Positive operators on three qubits: is AB + BA ≥ 0?

X, Y, Z are Pauli matrices, and a string is a product of them. Show that A and B are nonnegative, and decide whether AB + BA ≥ 0, as it would be for numbers.
  (a) A = 7 − Z₁ − 3Z₁Z₂ + 3Y₂Y₃; B = 5 − X₁X₃ − 3X₂X₃ + Y₂Y₃
  (b) A = 7 − 4Z₁ + Z₁Z₂ + Y₂Y₃; B = 8 + 4X₁X₃ − 2X₂X₃ − 2Y₂Y₃
  (c) A = 6 − Z₁ + 4Z₁Z₂ + Y₂Y₃; B = 7 − 4X₁X₃ − X₂X₃ − 4Y₂Y₃
  (d) A = 7 − 3Z₁ − 3Z₁Z₂ − Y₂Y₃; B = 9 − 4X₁X₃ + 4X₂X₃ − 2Y₂Y₃

Bounds are rounded outwards (lower ones down, upper ones up).

(a) A sum Σ aP of mutually anticommuting strings squares to Σ a², so it is at least −√(Σ a²). Splitting the terms into such groups,
  −3Z₁Z₂ + 3Y₂Y₃ ≥ −√(9 + 9) = −3√2
  −Z₁ ≥ −1
and A ≥ 6 − 3√2 ≥ 1.75. Likewise
  −X₁X₃ + Y₂Y₃ ≥ −√(1 + 1) = −√2
  −3X₂X₃ ≥ −3
and B ≥ 2 − √2 ≥ 0.58. If A and B commuted, that would settle it. But AB − BA = 2iY₁X₃ + 6iY₁Z₂X₃ + 18iZ₁Y₂X₃ + 6iZ₁X₂Y₃ + 6iX₁Y₂Z₃.

Anticommuting pairs drop out of the symmetric product: AB + BA = 76 + 6Z₁X₂X₃ − 2Z₁Y₂Y₃ − 10Z₁ − 30Z₁Z₂ + 18Z₂Z₃ + 44Y₂Y₃ − 14X₁X₃ − 42X₂X₃. The question is whether M = AB + BA = 76 + 2H is nonnegative, where H = 3Z₁X₂X₃ − Z₁Y₂Y₃ − 5Z₁ − 15Z₁Z₂ + 9Z₂Z₃ + 22Y₂Y₃ − 7X₁X₃ − 21X₂X₃.

Take the state (unnormalized, with Z = 1 on ↑):
  7|↑↑↑⟩ + 5|↑↓↓⟩ + |↓↑↓⟩ + 2|↓↓↑⟩ on sites 1, 2 and 3, with ⟨Z₁⟩ = ⟨Z₂Z₃⟩ = 69/79, ⟨X₁X₃⟩ = 34/79, ⟨Z₁Z₂⟩ = 27/79, ⟨X₂X₃⟩ = 74/79, ⟨Y₂Y₃⟩ = −66/79, ⟨Z₁X₂X₃⟩ = 66/79, ⟨Z₁Y₂Y₃⟩ = −74/79
This gives ⟨H⟩ = 3·(66/79) + 74/79 − 5·(69/79) − 15·(27/79) + 9·(69/79) + 22·(−66/79) − 7·(34/79) − 21·(74/79) = −3101/79 ≤ −39.2531. Then ⟨M⟩ = 76 + 2·(−3101/79) = −198/79 ≤ −2.5063, so the inequality is false. M's least eigenvalue (uncertified) is about −2.548.

(b) Grouping the terms,
  Z₁Z₂ + Y₂Y₃ ≥ −√(1 + 1) = −√2
  −4Z₁ ≥ −4
and A ≥ 3 − √2 ≥ 1.58. Likewise
  4X₁X₃ − 2Y₂Y₃ ≥ −√(16 + 4) = −2√5
  −2X₂X₃ ≥ −2
and B ≥ 6 − 2√5 ≥ 1.52. But AB − BA = −32iY₁X₃ + 8iY₁Z₂X₃ − 4iZ₁Y₂X₃ + 4iZ₁X₂Y₃ − 8iX₁Y₂Z₃.

Now AB + BA = 108 + 16Z₁X₂X₃ + 16Z₁Y₂Y₃ − 64Z₁ + 16Z₁Z₂ + 4Z₂Z₃ − 12Y₂Y₃ + 56X₁X₃ − 28X₂X₃. The question is whether M = AB + BA = 108 + 4H is nonnegative, where H = 4Z₁X₂X₃ + 4Z₁Y₂Y₃ − 16Z₁ + 4Z₁Z₂ + Z₂Z₃ − 3Y₂Y₃ + 14X₁X₃ − 7X₂X₃.

Take the state:
  4|↑↑↑⟩ + 6|↑↓↓⟩ − 3|↓↑↓⟩ − 3|↓↓↑⟩ on sites 1, 2 and 3, with ⟨Z₁⟩ = ⟨Z₂Z₃⟩ = 17/35, ⟨X₁X₃⟩ = −6/7, ⟨Z₁Z₂⟩ = −2/7, ⟨X₂X₃⟩ = 33/35, ⟨Y₂Y₃⟩ = −3/7, ⟨Z₁X₂X₃⟩ = 3/7, ⟨Z₁Y₂Y₃⟩ = −33/35
This gives ⟨H⟩ = 4·(3/7) + 4·(−33/35) − 16·(17/35) + 4·(−2/7) + 17/35 − 3·(−3/7) + 14·(−6/7) − 7·(33/35) = −139/5 = −27.8. Then ⟨M⟩ = 108 + 4·(−27.8) = −3.2, so the inequality is false. M's least eigenvalue is about −3.430.

(c) Grouping the terms,
  4Z₁Z₂ + Y₂Y₃ ≥ −√(16 + 1) = −√17
  −Z₁ ≥ −1
and A ≥ 5 − √17 ≥ 0.87. Likewise
  −4X₁X₃ − 4Y₂Y₃ ≥ −√(16 + 16) = −4√2
  −X₂X₃ ≥ −1
and B ≥ 6 − 4√2 ≥ 0.34. But AB − BA = 8iY₁X₃ − 32iY₁Z₂X₃ − 8iZ₁Y₂X₃ + 32iZ₁X₂Y₃ + 8iX₁Y₂Z₃.

Now AB + BA = 76 + 2Z₁X₂X₃ + 8Z₁Y₂Y₃ − 14Z₁ + 56Z₁Z₂ + 2Z₂Z₃ − 34Y₂Y₃ − 48X₁X₃ − 12X₂X₃. The question is whether M = AB + BA = 76 + 2H is nonnegative, where H = Z₁X₂X₃ + 4Z₁Y₂Y₃ − 7Z₁ + 28Z₁Z₂ + Z₂Z₃ − 17Y₂Y₃ − 24X₁X₃ − 6X₂X₃.

Take the state:
  2|↑↑↓⟩ + 7|↑↓↑⟩ + |↓↑↑⟩ + 2|↓↓↓⟩ on sites 1, 2 and 3, with ⟨Z₁⟩ = 24/29, ⟨X₁X₃⟩ = ⟨X₂X₃⟩ = ⟨Z₁Y₂Y₃⟩ = 16/29, ⟨Z₁Z₂⟩ = −21/29, ⟨Y₂Y₃⟩ = ⟨Z₁X₂X₃⟩ = 12/29, ⟨Z₂Z₃⟩ = −24/29
This gives ⟨H⟩ = 12/29 + 4·(16/29) − 7·(24/29) + 28·(−21/29) − 24/29 − 17·(12/29) − 24·(16/29) − 6·(16/29) = −1388/29 ≤ −47.8620. Then ⟨M⟩ = 76 + 2·(−1388/29) = −572/29 ≤ −19.7241, so the inequality is false. M's least eigenvalue is about −19.905.

(d) Grouping the terms,
  −3Z₁Z₂ − Y₂Y₃ ≥ −√(9 + 1) = −√10
  −3Z₁ ≥ −3
and A ≥ 4 − √10 ≥ 0.83. Likewise
  −4X₁X₃ − 2Y₂Y₃ ≥ −√(16 + 4) = −2√5
  4X₂X₃ ≥ −4
and B ≥ 5 − 2√5 ≥ 0.52. But AB − BA = 24iY₁X₃ + 24iY₁Z₂X₃ − 24iZ₁Y₂X₃ − 12iZ₁X₂Y₃ − 8iX₁Y₂Z₃.

Now AB + BA = 130 − 24Z₁X₂X₃ + 12Z₁Y₂Y₃ − 54Z₁ − 54Z₁Z₂ + 8Z₂Z₃ − 46Y₂Y₃ − 56X₁X₃ + 56X₂X₃. The question is whether M = AB + BA = 130 + 2H is nonnegative, where H = −12Z₁X₂X₃ + 6Z₁Y₂Y₃ − 27Z₁ − 27Z₁Z₂ + 4Z₂Z₃ − 23Y₂Y₃ − 28X₁X₃ + 28X₂X₃.

Take the state:
  4|↑↑↑⟩ − 2|↑↓↓⟩ + |↓↑↓⟩ − |↓↓↑⟩ on sites 1, 2 and 3, with ⟨Z₁⟩ = ⟨Z₂Z₃⟩ = ⟨Z₁Y₂Y₃⟩ = 9/11, ⟨X₁X₃⟩ = ⟨Z₁Z₂⟩ = 6/11, ⟨X₂X₃⟩ = −9/11, ⟨Y₂Y₃⟩ = 7/11, ⟨Z₁X₂X₃⟩ = −7/11
This gives ⟨H⟩ = −12·(−7/11) + 6·(9/11) − 27·(9/11) − 27·(6/11) + 4·(9/11) − 23·(7/11) − 28·(6/11) + 28·(−9/11) = −812/11 ≤ −73.8181. Then ⟨M⟩ = 130 + 2·(−812/11) = −194/11 ≤ −17.6363, so the inequality is false. M's least eigenvalue is about −17.662.